Pairing of 12 active spin-½ fermions in an evenly spaced ladder of 4-fold levels: quasi-spin bounds

The model keeps six levels at ε = 0, 1, 2, 3, 4, 5 (in model units), with room for 2, 2, 2, 2, 2, 2 time-reversed pairs. Of the 12 spin-½ fermions, one in level 3 and one in level 4 stay unpaired (seniority 2), and their fixed energy 5 is left out. With p_j pairs in level j, and S₊ = Σ S_j₊ creating a pair in any state,
H = 2 p₂ + 4 p₃ + 6 p₄ + 8 p₅ + 10 p₆ − G S₊S₋, G = 0.5.
Bound the lowest energy E in this sector.

Bounds are rounded outwards (lower ones down, upper ones up), and the terms that go into them to the safe side. Gaps come from the printed numbers, unless stated otherwise.

Blocking leaves Ω = 2, 2, 1, 1, 2, 2 places for 5 pairs. The levels are quasi-spins 1, 1, 1/2, 1/2, 1, 1, with S_j₊S_j₋ = p_j(Ω_j − p_j + 1). The Fermi sea p = (2, 2, 1, 0, 0, 0) gives E ≤ 8 − 0.5·(2·1 + 2·1 + 1·1) = 5.5. The total quasi-spin is ≤ 5, so its Casimir gives S₊S₋ ≤ 5·6 = 30 and E ≥ 8 − 0.5·30 = −7. The state φ that attains 30 fills each level to 1/2, and has energy (1/2)·50 − 15 ≤ 10.000.

Cauchy–Schwarz. With weights w = 0.23, 0.24, 0.17, 0.1, 0.15, 0.11 of sum 1, S₊S₋ ≤ Σ S_j₊S_j₋/w_j, so H ≥ Σ f_j(p_j) with convex f_j:
f₁ = −(0.5/0.23) p(3 − p), increments −4.348, 0
f₂ = 2 p − (0.5/0.24) p(3 − p), increments −2.167, 2.000
f₃ = 4 p − (0.5/0.17) p(2 − p), increments 1.059
f₄ = 6 p − (0.5/0.1) p(2 − p), increments 1.000
f₅ = 8 p − (0.5/0.15) p(3 − p), increments 1.333, 8.000
f₆ = 10 p − (0.5/0.11) p(3 − p), increments 0.909, 10.000
The 5 smallest increments end at 1.000 (next: 1.059) and give p = (2, 1, 0, 1, 0, 1), so E ≥ −4.3479 − 2.1667 + 0 + 1 + 0 + 0.909 ≥ −4.606.

Pair vibrations (RPA). Close the lowest three levels, with five pairs and energy 8. Let b = S_j₋/√Ω_j above and S_j₊/√Ω_j below. Then b†b is at most the number of excitations and [b, b†] ≤ 1, so Bogoliubov's sum of squares for true bosons, if stable, still bounds H from below. Give the bosons the coupling 0.24, and bound the other 0.26 of G by the Casimir. The modes solve
2/z + 2/(z − 2) + 1/(z − 4) + 1/(6 − z) + 2/(8 − z) + 2/(10 − z) = 1/0.24.
At z = 4.8773 the left side is at most 0.41007 + 0.69510 + 1.13987 + 0.89071 + 0.64048 + 0.39042 < 1/0.24, so this chemical potential is stable, and the roots below that are ≤ 0.3967, 2.6264 and 4.8773. Their shifts from the closed levels give the zero-point energy, so E ≥ 8 − (0.3967 − 0) − (2.6264 − 2) − (4.8773 − 4) − 0.26·30 ≥ −1.701.

Two-level pieces. Write H as a sum of five pieces, each with one step of the spectrum and a share of G, so that E is at least the sum of their minima. With q pairs above level k, a piece is tridiagonal in q, for two quasi-spins that Perron–Frobenius makes maximal.
k | piece | quasi-spins | q | lowest ≥
1 | 2 q − 0.01 S₊S₋ | 1, 4 | 3 to 5 | 5.7979
2 | 2 q − 0.15 S₊S₋ | 2, 3 | 1 to 5 | −0.1966
3 | 2 q − 0.18 S₊S₋ | 5/2, 5/2 | 0 to 5 | −1.9756
4 | 2 q − 0.15 S₊S₋ | 3, 2 | 0 to 4 | −2.1966
5 | 2 q − 0.01 S₊S₋ | 4, 1 | 0 to 2 | −0.2021
Piece 1 has diagonal (5.8, 7.78, 9.8) and off-diagonal −0.01·(√40, √40). Shifted by −5.7979, its pivots are 0.00210, 0.0773, 4.0 > 0.
Piece 2 has diagonal (0.5, 1.6, 3.3, 5.6, 8.5) and off-diagonal −0.15·(√40, √72, √72, √40). Shifted by 0.1966, its pivots are 0.697, 0.505, 0.286, 0.136, 2.1 > 0.
Piece 5 has diagonal (−0.2, 1.78, 3.8) and off-diagonal −0.01·(√40, √40). Shifted by 0.2021, its pivots are 0.00210, 0.0773, 4.0 > 0.
Summing all five, E ≥ 1.227.

Barta. No off-diagonal element of H is positive, so E is at least the least local energy Hψ/ψ of any ψ > 0. With the amplitude Π x_j^p_j on each placement of the 5 pairs, Hψ/ψ = Σ 2ε_j p_j − G[5 + (Σ p_j/x_j)(Σ (Ω_j − p_j) x_j)]. For x = 1, 0.96, 0.721, 0.391, 0.294, 0.282, the five lowest of the 70 fillings p and the highest are
(2, 2, 1, 0, 0, 0): 8 − 0.5·(5 + 5.4703·1.543) ≥ 1.279
(2, 2, 0, 1, 0, 0): 10 − 0.5·(5 + 6.6409·1.873) ≥ 1.280
(2, 0, 0, 1, 2, 0): 22 − 0.5·(5 + 11.3603·3.205) ≥ 1.295
(0, 0, 0, 1, 2, 2): 42 − 0.5·(5 + 16.45247·4.641) ≥ 1.322
(2, 1, 0, 1, 1, 0): 16 − 0.5·(5 + 9.0006·2.539) ≥ 2.073
(0, 2, 1, 0, 0, 2): 28 − 0.5·(5 + 10.5625·2.979) ≥ 9.767
So E ≥ 1.279.

The projected BCS state (S₁₊ + 0.74 S₂₊ + 0.49 S₃₊ + 0.26 S₄₊ + 0.17 S₅₊ + 0.13 S₆₊)⁵|blocked⟩/5! has a squared norm of about 0.209, the t⁵ coefficient of (1 + t)² (1 + 0.5476 t)² (1 + 0.2401 t) (1 + 0.0676 t) (1 + 0.0289 t)² (1 + 0.0169 t)². It has ⟨p⟩ ≈ 1.83, 1.70, 0.692, 0.308, 0.293, 0.177 and, from unrounded values, Σ 2ε_j⟨p_j⟩ ≤ 12.13444 and ⟨S₊S₋⟩ ≥ 18.29772, so E ≤ 12.13444 − 0.5·18.29772 ≤ 2.9856. Barta's least and greatest local energies Hψ/ψ for a converged ψ > 0 (70 components, 20 ms) give 2.9372 ≤ E ≤ 2.9373, with ⟨p⟩ ≈ 1.83, 1.70, 0.697, 0.303, 0.295, 0.168. That upper bound is a gain of 2.5627 on the sea, of which this projected state misses 1.9%.

The column G = 0.5 gives the gap from each lower bound above to 2.9373, as a share of that gain. The other two use their own gains, and retuned, unrounded bounds.
method | G = 0.125 | G = 0.5 | G = 2 | time
Casimir | 3768% | 388% | 43% | <1 ms
Cauchy–Schwarz | 1768% | 294% | 111% | 40 ms
bosons | 9.9% | 181% | 28% | 0.2 s
two-level pieces | 324% | 67% | 2.7% | 0.1 s
Barta | 253% | 65% | 3.1% | 40 ms